Ground-state conditions on ⟨ZZ⟩ for the transverse-field Ising ferromagnet on the bilayer Shastry–Sutherland lattice, J = (−1, −1, −1), h = 2.5

Spins 1/2 with Pauli matrices X, Y, Z sit on the infinite bilayer Shastry–Sutherland lattice. Its 2D cell has eight sites (A1 to A8), and A2(0,1) is A2 shifted by (0,1) cells. Each cell's 24 bonds form three symmetry classes:
class 1, J₁ = −1: A1–A2, A1–A2(0,1), A1–A3, A1–A3(−1,0), A2–A4, A2–A4(−1,0), A3–A4, A3–A4(0,1), A5–A6, A5–A6(1,0), A5–A8, A5–A8(0,−1), A6–A7, A6–A7(0,−1), A7–A8, A7–A8(−1,0) (in a layer, making separate nets)
class 2, J₂ = −1: A1–A4(−1,1), A2–A3, A5–A7(1,−1), A6–A8 (in a layer, making dimers)
class 3, J₃ = −1: A1–A7, A2–A6, A3–A8, A4–A5 (rungs, making dimers)
H = Σ J ZᵢZⱼ − h Σ Xᵢ counts each bond once, with h = 2.5. Bound z₃, the mean of ⟨ZZ⟩ over the class-3 bonds, from both sides, for every periodic state that has the least energy per site, e.

Bounds and ranges are rounded outwards (lower ends down, upper ends up). Widths and percentages come from the printed numbers.

Let z₁, z₂, z₃ be the means of ⟨ZZ⟩ over each class and x that of ⟨X⟩ over the sites. Then e = −2z₁ − 0.5 z₂ − 0.5 z₃ − 2.5 x. A ground state is stationary, ⟨[H, O]⟩ = 0 for any local O. It is also stable, ⟨P†[H, P]⟩ ≥ 0, as no local operator P can lower its energy (Bratteli–Kishimoto–Robinson). Both conditions are linear in the state, so they survive averaging over symmetries.

Call A1 site 0 and its neighbours A2, A3, A2(0,1), A3(−1,0), A4(−1,1), A7 sites 1 to 6. Then
  [H, Z₀]/2i = 2.5 Y₀
  [H, Y₀]/2i = −2.5 Z₀ + X₀Z₁ + X₀Z₂ + X₀Z₃ + X₀Z₄ + X₀Z₅ + X₀Z₆
For P = aZ₀ + ibY₀, stability reads a²(2.5 x) + 2ab(2.5) + b²(2.5 x + 4z₁ + z₂ + z₃) ≥ 0 for all real a and b. So x > 0 and, since |⟨ZZ⟩| ≤ 1, the determinant gives 2.5 x² + 6x ≥ 2.5. That alone proves x ≥ 0.362.
Stationarity of Y₀Z₁, with equivalent strings merged, is
  x + 2.5 ⟨Y₀Y₁⟩ − 2.5 z₁ + ⟨X₀Z₁Z₂⟩ + ⟨X₀Z₁Z₃⟩ + ⟨X₀Z₁Z₄⟩ + ⟨X₀Z₁Z₅⟩ + ⟨X₀Z₁Z₆⟩ = 0.

Any state bounds e from above. These repeat a unit along the given cell vectors, perhaps with commuting or disjoint gates on top, so that interval arithmetic can evaluate them on the infinite lattice.
optimized unit | repeated by | e ≤
eight unentangled spins | (1,0) (0,1) | −3.5208
eight spins with 24 commuting gates exp(−iθSᶻSᶻ), one a bond, in local axes | (1,0) (0,1) | −3.5254
one 16-site cluster | (1,0) (0,2) | −3.5239
one 16-site cluster joined by four 4-site gates | (1,0) (0,2) | −3.5256

The matrix ⟨P†Q⟩ over any list of operators is positive semidefinite in every state. A ground state averaged over symmetries keeps its energy, so entries can be equated under translations and 16 point operations, and many vanish or coincide by spin symmetries and time reversal. Optimizing over the remaining entries, or moments, is a semidefinite program, whose dual certificate is verified in interval arithmetic. The list is centred on A1, with 1 included, and reach is the sum of an operator's sites' distances from the centre, in bonds. This positivity uses X, Y, Z to reach 2 (69); H's own bond strings to reach 4 (45); other Pauli strings on bonds to reach 2 (72). Stability uses X, Y, Z to reach 1 (21); bond strings to reach 1 (54). The equations come from those short products O of two listed operators whose commutator needs no new moment. Each row minimizes and maximizes z₃, and also e where no trial energy is assumed.
row | constraints | moments | equations | z₃ | width, of the possible 2 | e | seconds for z₃
1 | positivity, and e at most the unentangled state's | 929 | 0 | 0.745 to 0.872 | 6.4% | ≥ −3.5349 | 1
2 | positivity, and e at most the best trial state's | 929 | 0 | 0.759 to 0.862 | 5.2% | ≥ −3.5349 | 1
3 | positivity and stationarity, with no trial state | 929 | 16 | −1.000 to 1.000 | 100% | −3.5344 to 2.8543 | 1
4 | row 3, and stability for P on one site | 929 | 16 | −0.589 to 0.829 | 71% | −3.5344 to −2.5207 | 2
5 | row 3, and stability for sums of one-site operators | 929 | 16 | −0.557 to 0.828 | 69% | −3.5344 to −2.6711 | 1
6 | row 5, with bond strings in those sums | 1140 | 55 | −0.475 to 0.823 | 65% | −3.5332 to −2.7645 | 3
7 | row 6 without stationarity | 1140 | 0 | −0.513 to 0.824 | 67% | −3.5337 to −2.7420 | 2
8 | row 6, and e at most the best trial state's | 1140 | 55 | 0.792 to 0.823 | 1.6% | ≥ −3.5332 | 3
9 | row 8 with longer lists | 3495 | 276 | 0.806 to 0.823 | 0.85% | ≥ −3.5294 | 51

Row 9 takes X, Y, Z to reach 3 (150); H's own bond strings to reach 6 (114) for positivity and X, Y, Z to reach 2 (69) for stability. The trial energy alone (row 2) leaves a window of 0.103, stability and stationarity alone (row 6) leave 1.298, and together (row 8) they leave 0.031. With no wavefunction at all, the conditions prove e ≤ −2.7645, which is weaker than even the unentangled state.

The rows' certificates aren't printed. Row 9 gives the best lower bound on e, and a trial state the best upper one. So −3.5294 ≤ e ≤ −3.5256, which is 0.0048 to 0.0086 below the unentangled state's −3.5208. Quantum Monte Carlo on 800 sites at temperature 1/10 gives an uncertified −3.5257 ± 0.0009.
The result is 0.806 ≤ z₃ ≤ 0.823, from row 9. The unentangled state has 0.826, which is ruled out, and the best trial state has 0.821. Row 8 also bounds other symmetry-averaged means:
mean | proved range
z₁ | 0.801 to 0.823
z₂ | 0.800 to 0.823
x | 0.423 to 0.448
ZZ on A1–A4(−1,0) (2 steps apart) | 0.791 to 0.821
ZZ on A1–A6 (2 steps apart) | 0.787 to 0.821
ZZ on A1–A5(−1,0) (3 steps apart) | 0.778 to 0.828

At other fields, row 6 needs no trial state to give:
h | z₃ | e | width of e's range, relative to its lower end
1 | −0.935 to 0.973 | −3.0837 to −1.3269 | 57%
1.5 | −0.845 to 0.938 | −3.1891 to −1.8153 | 43%
2 | −0.700 to 0.888 | −3.3385 to −2.2917 | 31%
3 | −0.205 to 0.743 | −3.7740 to −3.2376 | 14%
3.5 | −0.018 to 0.646 | −4.0626 to −3.7131 | 8.6%
4.5 | 0.090 to 0.411 | −4.7860 to −4.6735 | 2.4%